Bazley's projection for a perturbed oscillator in three dimensions

(a) A particle in three dimensions has H = −∇² + V with V = V₀ + P, V₀ = r² and P = 6/(r² + 1)² (ħ²/2m = 1). E₀ is its lowest energy. Bound E₀ from below using only matrix elements of 1/P.
(b) A particle in three dimensions has H = −∇² + V with V = V₀ + P, V₀ = r²/4 and P = 3r⁴/5 (ħ²/2m = 1). E₀ is its lowest energy with angular momentum ℓ = 1. The rest is as in (a).
(c) A particle in three dimensions has H = −∇² + V with V = V₀ + P, V₀ = r²/4 and P = 3r⁴/5 (ħ²/2m = 1). E₀ is its lowest energy with angular momentum ℓ = 3. The rest is as in (a).

Bounds are rounded outwards (lower ones down, upper ones up). Gaps and percentages come from the rounded numbers as printed.

(a) The ground state has no node, so work among radial states. Here ∇²ψ = ψ″ + 2ψ′/r, with weight r².

With V₀ alone the levels are eₙ = 4n + 3, so E₀ ≥ 3. As P > 0, Cauchy–Schwarz gives P ≥ Σ|φᵢ⟩(M⁻¹)ᵢⱼ⟨φⱼ| over the first few eigenfunctions, with Mᵢⱼ = (φᵢ, φⱼ/P). This leaves all other levels unmoved. Here 1/P = r⁴/6 + r²/3 + 1/6. In units of ‖φ₀‖², integrals are averages over e^(−r²), with ⟨rⁿ⁺²⟩/⟨rⁿ⟩ = (n + 3)/2.

Start with φ₀ = e^(−r²/2):
  M₀₀ = ⟨1/6 + r²/3 + r⁴/6⟩ = 1/6 + 1/2 + 5/8 = 31/24
The lowest level moves to 3 + 24/31 = 117/31, which is under e₁ = 7 and so bounds E₀.

Add φ₁ = (1 − 2r²/3)e^(−r²/2), of energy 7 and squared norm 2/3:
  M₀₁ = ⟨1/6 + 2r²/9 − r⁴/18 − r⁶/9⟩ = 1/6 + 1/3 − 5/24 − 35/24 = −7/6
  M₁₁ = ⟨1/6 + r²/9 − 11r⁴/54 − 2r⁶/27 + 2r⁸/27⟩ = 1/6 + 1/6 − 55/72 − 35/36 + 35/8 = 107/36
On this span the operator is diag(e) + M⁻¹diag(‖φ‖²) = [[8991/2141, 672/2141], [1008/2141, 15731/2141]]. Its characteristic equation 2141E² − 24722E + 65745 = 0 has no root below 4.15, which is under e₂ = 11 and so bounds E₀.

Upper bound. Take ψ = (1 + r²)φ with φ = e^(−2r²/3), where the prefactor cancels the denominator of P. Averaging over the normalized φ², ⟨rⁿ⁺²⟩/⟨rⁿ⟩ = 3(n + 3)/8, so ⟨r²⟩ = 9/8, ⟨r⁴⟩ = 135/64 and ⟨r⁶⟩ = 2835/512. Then
  norm = ⟨r⁴ + 2r² + 1⟩ = 135/64 + 9/4 + 1 = 343/64
  kinetic = ⟨16r⁶/9 − 16r⁴/9 + 4r²/9⟩ = 315/32 − 15/4 + 1/2 = 211/32
  potential = ⟨r⁶ + 2r⁴ + r² + 6⟩ = 2835/512 + 135/32 + 9/8 + 6 = 8643/512
and E₀ ≤ (211/32 + 8643/512)/(343/64) = 1717/392 < 4.381.

So 4.150 ≤ E₀ ≤ 4.381, a gap of 17% of the shift that P causes (1.36). Numerically (uncertified) E₀ ≈ 4.3630. On the same scale the lower bounds 3.000, 3.774 and 4.150 miss it by 100%, 43% and 16%, and the upper by 1.3%.

(b) Writing ψ = rYf(r), with Y a spherical harmonic, makes f a radial function in 5 dimensions, with ∇²f = f″ + 4f′/r and weight r⁴.

With V₀ alone the levels are eₙ = (1/2)(4n + 5), so E₀ ≥ 5/2. Here 1/P = 5/(3r⁴). In units of ‖φ₀‖², integrals are averages over e^(−r²/2), with ⟨rⁿ⁺²⟩/⟨rⁿ⟩ = n + 5.

Start with φ₀ = e^(−r²/4):
  M₀₀ = ⟨5/(3r⁴)⟩ = 5/9
The lowest level moves to 5/2 + 9/5 = 43/10, which is under e₁ = 9/2 and so bounds E₀.

Add φ₁ = (1 − r²/5)e^(−r²/4), of energy 9/2 and squared norm 2/5:
  M₀₁ = ⟨5/(3r⁴) − 1/(3r²)⟩ = 5/9 − 1/9 = 4/9
  M₁₁ = ⟨5/(3r⁴) − 2/(3r²) + 1/15⟩ = 5/9 − 2/9 + 1/15 = 2/5
On this span the operator is diag(e) + M⁻¹diag(‖φ‖²) = [[187/10, −36/5], [−18, 27/2]]. Its characteristic equation 20E² − 644E + 2457 = 0 has no root below 4.42, which is under e₂ = 13/2 and so bounds E₀.

Add φ₂ = (1 − 2r²/5 + r⁴/35)e^(−r²/4), of energy 13/2 and squared norm 8/35:
  M₀₂ = ⟨5/(3r⁴) − 2/(3r²) + 1/21⟩ = 5/9 − 2/9 + 1/21 = 8/21
  M₁₂ = ⟨5/(3r⁴) − 1/r² + 19/105 − r²/105⟩ = 5/9 − 1/3 + 19/105 − 1/21 = 16/45
  M₂₂ = ⟨5/(3r⁴) − 4/(3r²) + 38/105 − 4r²/105 + r⁴/735⟩ = 5/9 − 4/9 + 38/105 − 4/21 + 1/21 = 104/315
On this span the operator is diag(e) + M⁻¹diag(‖φ‖²) = [[47/2, −84/5, 24/5], [−42, 123/2, −24], [21, −42, 55/2]]. Its characteristic equation 40E³ − 4500E² + 78734E − 295503 = 0 has no root below 5.26, which is under e₃ = 17/2 and so bounds E₀.

Upper bound. Take f = (1 + r²)φ with φ = e^(−r²). Averaging over the normalized φ², ⟨rⁿ⁺²⟩/⟨rⁿ⟩ = (n + 5)/4, so ⟨r²⟩ = 5/4, ⟨r⁴⟩ = 35/16, ⟨r⁶⟩ = 315/64 and ⟨r⁸⟩ = 3465/256. Then
  norm = ⟨r⁴ + 2r² + 1⟩ = 35/16 + 5/2 + 1 = 91/16
  kinetic = ⟨4r⁶⟩ = 315/16
  potential = ⟨3r⁸/5 + 29r⁶/20 + 11r⁴/10 + r²/4⟩ = 2079/256 + 1827/256 + 77/32 + 5/16 = 2301/128
and E₀ ≤ (315/16 + 2301/128)/(91/16) = 4821/728 < 6.63.

So 5.26 ≤ E₀ ≤ 6.63, a gap of 35% of the shift that P causes (3.88). Numerically (uncertified) E₀ ≈ 6.384. On the same scale the lower bounds 2.50, 4.30, 4.42 and 5.26 miss it by 100%, 54%, 51% and 29%, and the upper by 6.3%.

(c) Writing ψ = r³Yf(r), with Y a spherical harmonic, makes f a radial function in 9 dimensions, with ∇²f = f″ + 8f′/r and weight r⁸.

With V₀ alone the levels are eₙ = (1/2)(4n + 9), so E₀ ≥ 9/2. Here 1/P = 5/(3r⁴). In units of ‖φ₀‖², integrals are averages over e^(−r²/2), with ⟨rⁿ⁺²⟩/⟨rⁿ⟩ = n + 9.

Start with φ₀ = e^(−r²/4):
  M₀₀ = ⟨5/(3r⁴)⟩ = 1/21
The lowest level moves to 9/2 + 21 = 51/2, but e₁ = 13/2 stays put and caps the bound.

Add φ₁ = (1 − r²/9)e^(−r²/4), of energy 13/2 and squared norm 2/9:
  M₀₁ = ⟨5/(3r⁴) − 5/(27r²)⟩ = 1/21 − 5/189 = 4/189
  M₁₁ = ⟨5/(3r⁴) − 10/(27r²) + 5/243⟩ = 1/21 − 10/189 + 5/243 = 26/1701
On this span the operator is diag(e) + M⁻¹diag(‖φ‖²) = [[591/10, −84/5], [−378/5, 443/10]]. Its characteristic equation 20E² − 2068E + 26961 = 0 has no root below 15.3, but e₂ = 17/2 stays put and caps the bound.

Upper bound. Take f = φ = e^(−r²). Averaging over the normalized φ², ⟨rⁿ⁺²⟩/⟨rⁿ⟩ = (n + 9)/4, so ⟨r²⟩ = 9/4 and ⟨r⁴⟩ = 99/16. Then
  norm = 1
  kinetic = ⟨4r²⟩ = 9
  potential = ⟨3r⁴/5 + r²/4⟩ = 297/80 + 9/16 = 171/40
and E₀ ≤ (9 + 171/40) = 531/40 < 13.28.

So 8.50 ≤ E₀ ≤ 13.28, a gap of 55% of the shift that P causes (8.69). Numerically (uncertified) E₀ ≈ 13.187. On the same scale the lower bounds 4.50, 6.50 and 8.50 miss it by 100%, 77% and 54%, and the upper by 1.1%.